Partition function of an Ising spin glass on the complete bipartite graph K(3,6)

Spins σ = ±1 on sites a to i have H = −ΣJσσ′ over 18 bonds.
J = 1: ad, ag, ah, bf
J = −1: bd, bg, cf, cg, ch, ci
J = 3: af, ce
J = −3: ae, ai, be, bh, bi, cd
Bound ln Z at kT = 5.

Bounds are rounded outwards (lower ones down, upper ones up), and the gaps between them come from the printed numbers.

As a trial state, keep only the tree ae, af, ai, bh, bi, cd, ce, cg. Correlations multiply along it, with t₁ = tanh(1/5) = 0.1974 and t₃ = tanh(3/5) = 0.5370, so the other bonds' J⟨σσ⟩ are: ad via ec, t₃³; ag via ec, t₁t₃²; ah via ib, −t₃³; bd via iaec, −t₃⁵; be via ia, 3t₃³; bf via ia, t₃³; bg via iaec, −t₁t₃⁴; cf via ea, t₃³; ch via eaib, −t₃⁵; ci via ea, −t₃³. Gibbs–Bogoliubov adds (t₁t₃² + 4t₃³ − t₁t₃⁴ − 2t₃⁵)/T to 9 ln 2 + 7 ln cosh(3/5) + ln cosh(1/5), so ln Z ≥ 7.563. Retuning the tree's correlations gives 7.610, with ae moving most, to −0.71.

If a random tree contains each bond with probability ρ, then H is the mean of tree models with couplings J/ρ, and convexity bounds ln Z from above. With the three trees
af, ai, be, cd, ce, cg, ch, ci
ad, ae, bd, bf, bg, bh, bi, cf
af, ag, ah, be, bh, bi, cd, ce
equally likely, ln Z ≤ 9 ln 2 + (10/3) ln cosh(3/5) + (2/3) ln cosh(9/5) + 4 ln cosh(9/10) ≤ 9.001. Weighting all spanning trees by Π|J| makes ρ = |J| times the effective resistance: it runs from 43/166 on ci to 561/830 on cd. The unrounded values give 8.940.

Any n sites can hold Σρ ≤ n − 1, and within that limit the best ρ evens out |J|/ρ. Taking the densest part each time, and then contracting it, gives the bonds among a, b, c, d, e, f, h, i, with Σ|J| = 31 for seven tree bonds; then ag, bg, cg, with Σ|J| = 3 for one tree bond. So ln Z ≤ 9 ln 2 + 7 ln cosh(31/35) + ln cosh(3/5) ≤ 8.856, whatever the signs.

Splitting Z by the relative signs of some spins merges them into one, which feels the sum of their fields. Each line bounds one branch's ln Z with its own best ρ, after any constant ΣJσσ′/T among the merged spins.
a = b: field −6e + 4f − 2h − 6i; 8 ln 2 + 2 ln cosh(6/5) + 2 ln cosh(9/10) + 2 ln cosh(3/5) + ln cosh(1/5) ≤ 7.813
a = −b: field 2d + 2f + 2g + 4h; 8 ln 2 + ln cosh(4/5) + 5 ln cosh(3/5) + ln cosh(1/5) ≤ 6.707
a = b = c: field −3d − 3e + 3f − g − 3h − 7i; 7 ln 2 + ln cosh(7/5) + 4 ln cosh(3/5) + ln cosh(1/5) ≤ 6.3184
a = b = −c: field 3d − 9e + 5f + g − h − 5i; 7 ln 2 + ln cosh(9/5) + 2 ln cosh(1) + ln cosh(3/5) + 2 ln cosh(1/5) ≤ 7.0633
a = −b = c: field −d + 3e + f + g + 3h − i; 7 ln 2 + 2 ln cosh(3/5) + 4 ln cosh(1/5) ≤ 5.2718
a = −b = −c: field 5d − 3e + 3f + 3g + 5h + i; 7 ln 2 + 2 ln cosh(1) + 3 ln cosh(3/5) + ln cosh(1/5) ≤ 6.2499
The table sums Z over the branches, giving each its own retuned tree for the lower bound. The spins are picked greedily for the upper bound, in an untimed search. Gaps are relative to ln Z − 9 ln 2, which by enumeration is 1.560.
spins merged | ln Z ≥ | ln Z ≤ | gap | time
ab | 7.758 | 8.099 | 22% | 0.08 s
abc | 7.797 | 7.798 | 0.064% | 0.01 s

Of 45 rings of 4 bonds, 22 are frustrated. Enumeration gives the levels −24 (×2), −22 (×4), −20 (×6), −18 (×6), … and ln Z = 7.798. Bethe's choice ρ = 1 gives 7.798. At other temperatures, without branching, ln Z is bounded as follows.
T | tree ≥ | exact | reweighted ≤
20 | 6.31 | 6.34 | 6.42
10 | 6.56 | 6.64 | 6.95
5/2 | 11.32 | 11.46 | 14.58
5/4 | 20.30 | 20.34 | 27.91